Critical couplings of the well r²/(1 + r)⁷, from Birman–Schwinger traces

In the continuum in three dimensions, H = −∇² − g v(r) (ħ = 1, mass ½), with v(r) = r²/(1 + r)⁷. Bound states with ℓ = 0 appear at couplings g₁ < g₂ < …. Bound the first two from the sums Tₙ = Σⱼ gⱼ⁻ⁿ, then repeat for v multiplied by 1/(1 + r)² and for v multiplied by r/(1 + r).

Bounds are rounded outwards (lower ones down, upper ones up). Percentages come from the printed numbers.

At zero energy the reduced radial function obeys f″ = −g v f. Starting from f(∞) = 1, it is regular when the Jost function D(g), its value at r = 0, vanishes. With y = 1 + r and f = Σ(−g)ⁿfₙ, f₀ = 1, the step from v fₙ to fₙ₊₁ turns y^(−p) into y^(2−p)/((p − 1)(p − 2)). With D = Σ(−g)ⁿdₙ:

v f₀ = 1/y⁵ − 2/y⁶ + 1/y⁷
f₁ = 1/(12y³) − 1/(10y⁴) + 1/(30y⁵)
d₁ = 1/12 − 1/10 + 1/30 = 1/60 ≈ 0.01666667
v f₁ = 1/(12y⁸) − 4/(15y⁹) + 19/(60y¹⁰) − 1/(6y¹¹) + 1/(30y¹²)
f₂ = 1/(504y⁶) − 1/(210y⁷) + 19/(4320y⁸) − 1/(540y⁹) + 1/(3300y¹⁰)
d₂ = 1/504 − 1/210 + 19/4320 − 1/540 + 1/3300 = 17/237600 ≈ 0.00007154882
v f₂ = 1/(504y¹¹) − 11/(1260y¹²) + 481/(30240y¹³) − 233/(15120y¹⁴) + 1997/(237600y¹⁵) − 73/(29700y¹⁶) + 1/(3300y¹⁷)
f₃ = 1/(45360y⁹) − 1/(12600y¹⁰) + 481/(3991680y¹¹) − 233/(2358720y¹²) + 1997/(43243200y¹³) − 73/(6237000y¹⁴) + 1/(792000y¹⁵)
d₃ = 179/1297296000 ≈ 1.379793×10⁻⁷
d₄ = 499/3315375360000, d₅ ≈ 1.054378×10⁻¹³, d₆ ≈ 5.141391×10⁻¹⁷

Decimals are shown rounded, and later steps use unrounded values. D is the determinant Π(1 − g/gⱼ) of a positive kernel, so T₁ = d₁, T₂ = d₁T₁ − 2d₂, and so on by Newton's identities:

T₂ = 1/3600 − 17/118800 = 1/7425 ≈ 0.00013468013
T₃ = 1/445500 − 17/14256000 + 179/432432000 = 317/216216000 ≈ 1.4661265×10⁻⁶
T₄ = 317/12972960000 − 17/1764180000 + 179/77837760000 − 499/828843840000 ≈ 1.6496848×10⁻⁸
T₅ ≈ 1.8664959×10⁻¹⁰, T₆ ≈ 2.1139696×10⁻¹²

Positivity means Tₙ^(−1/n) < g₁ < Tₙ₋₁/Tₙ. By Bonferroni's inequalities, the first zero of D cut off at order n is a lower bound for odd n and an upper one for even n. A validated node count gives 88.271648 < g₁ < 88.271649, and brackets give each printed bound's relative error, from the middle of that interval.

n | Tₙ^(−1/n) | Tₙ₋₁/Tₙ | zero at order n
1 | 60.0 (32%) | none | 60.0 (32%)
2 | 86.1 (2.5%) | 123.8 (40%) | none
3 | 88.02 (0.29%) | 91.9 (4.1%) | 87.0 (1.4%)
4 | 88.236 (0.040%) | 88.88 (0.69%) | 88.351 (0.090%)
5 | 88.2662 (0.0062%) | 88.39 (0.13%) | 88.2682 (0.0039%)
6 | 88.27076 (0.0010%) | 88.294 (0.025%) | 88.27176 (0.00013%)

Four traces also define a 2×2 Ritz problem, (T₁ − gT₂)(T₃ − gT₄) = (T₂ − gT₃)², or g² − 1072.207g + 87126.42 = 0. Its roots G₁ ≈ 88.576 and G₂ ≈ 983.63 give g₁ ≤ 88.58, 2.0 times closer than T₃/T₄, and g₂ ≤ 984. Taking G₂⁻⁴ ≈ 1.07×10⁻¹² out of T₄ raises that trace's bound from 88.2368 to g₁ ≥ 88.2382, which removes 4.0% of its error. Taking G₁⁻² ≈ 0.00012746 out of T₂ gives g₂ ≥ 372, which is 17% below the node count's g₂ ≈ 446.19.

For v multiplied by 1/(1 + r)²:
v f₀ = 1/y⁷ − 2/y⁸ + 1/y⁹
f₁ = 1/(30y⁵) − 1/(21y⁶) + 1/(56y⁷)
d₁ = 1/30 − 1/21 + 1/56 = 1/280 ≈ 0.003571429
v f₁ = 1/(30y¹²) − 4/(35y¹³) + 41/(280y¹⁴) − 1/(12y¹⁵) + 1/(56y¹⁶)
f₂ = 1/(3300y¹⁰) − 1/(1155y¹¹) + 41/(43680y¹²) − 1/(2184y¹³) + 1/(11760y¹⁴)
d₂ = 1/3300 − 1/1155 + 41/43680 − 1/2184 + 1/11760 = 17/5605600 ≈ 3.032682×10⁻⁶
d₃ ≈ 1.127540×10⁻⁹, d₄ ≈ 2.341674×10⁻¹³
T₂ = 1/78400 − 17/2802800 = 3/448448 ≈ 6.689739×10⁻⁶
T₃ = 3/125565440 − 17/1569568000 + 7717/2281367088000 ≈ 1.644354×10⁻⁸
T₄ ≈ 5.872693×10⁻¹¹ − 2.028785×10⁻¹¹ + 4.026930×10⁻¹² − 9.366697×10⁻¹³ ≈ 4.152934×10⁻¹¹
Then g² − 5156.638g + 1880686 = 0, so 393.927 ≤ g₁ ≤ 394.97 and, from T₂, 1892 ≤ g₂ ≤ 4762.

For v multiplied by r/(1 + r):
v f₀ = 1/y⁵ − 3/y⁶ + 3/y⁷ − 1/y⁸
f₁ = 1/(12y³) − 3/(20y⁴) + 1/(10y⁵) − 1/(42y⁶)
d₁ = 1/12 − 3/20 + 1/10 − 1/42 = 1/105 ≈ 0.009523810
v f₁ = 1/(12y⁸) − 2/(5y⁹) + 4/(5y¹⁰) − 6/(7y¹¹) + 73/(140y¹²) − 6/(35y¹³) + 1/(42y¹⁴)
f₂ = 1/(504y⁶) − 1/(140y⁷) + 1/(90y⁸) − 1/(105y⁹) + 73/(15400y¹⁰) − 1/(770y¹¹) + 1/(6552y¹²)
d₂ = 1/504 − 1/140 + 1/90 − 1/105 + 73/15400 − 1/770 + 1/6552 = 41/1801800 ≈ 0.00002275502
v f₂ = 1/(504y¹¹) − 11/(840y¹²) + 97/(2520y¹³) − 167/(2520y¹⁴) + 487/(6600y¹⁵) − 1093/(19800y¹⁶) + 3577/(128700y¹⁷) − 2731/(300300y¹⁸) + 211/(120120y¹⁹) − 1/(6552y²⁰)
f₃ = 1/(45360y⁹) − 1/(8400y¹⁰) + 97/(332640y¹¹) − 167/(393120y¹²) + 487/(1201200y¹³) − 1093/(4158000y¹⁴) + 3577/(30888000y¹⁵) − 2731/(81681600y¹⁶) + 211/(36756720y¹⁷) − 1/(2240784y¹⁸)
d₃ = 317/13094581500 ≈ 2.420849×10⁻⁸
d₄ ≈ 1.450401×10⁻¹¹
T₂ = 1/11025 − 41/900900 = 19/420420 ≈ 0.00004519290
T₃ = 19/44144100 − 41/189189000 + 317/4364860500 = 1633/5703417720 ≈ 2.863196×10⁻⁷
T₄ ≈ 2.726853×10⁻⁹ − 1.028366×10⁻⁹ + 2.305570×10⁻¹⁰ − 5.801602×10⁻¹¹ ≈ 1.871028×10⁻⁹
Then g² − 1892.595g + 265465.7 = 0, so 152.049 ≤ g₁ ≤ 152.57 and, from T₂, 669 ≤ g₂ ≤ 1741.

In these two cases node counts give g₁ ≈ 394.020 and 152.099, and g₂ ≈ 2236.3 and 799.00, so g₂/g₁ goes from 5.05 to 5.68 and 5.25. Bargmann's 1/T₁ now falls short of g₁ by 29% and 31%, and T₂^(−1/2) by 1.9% and 2.2%.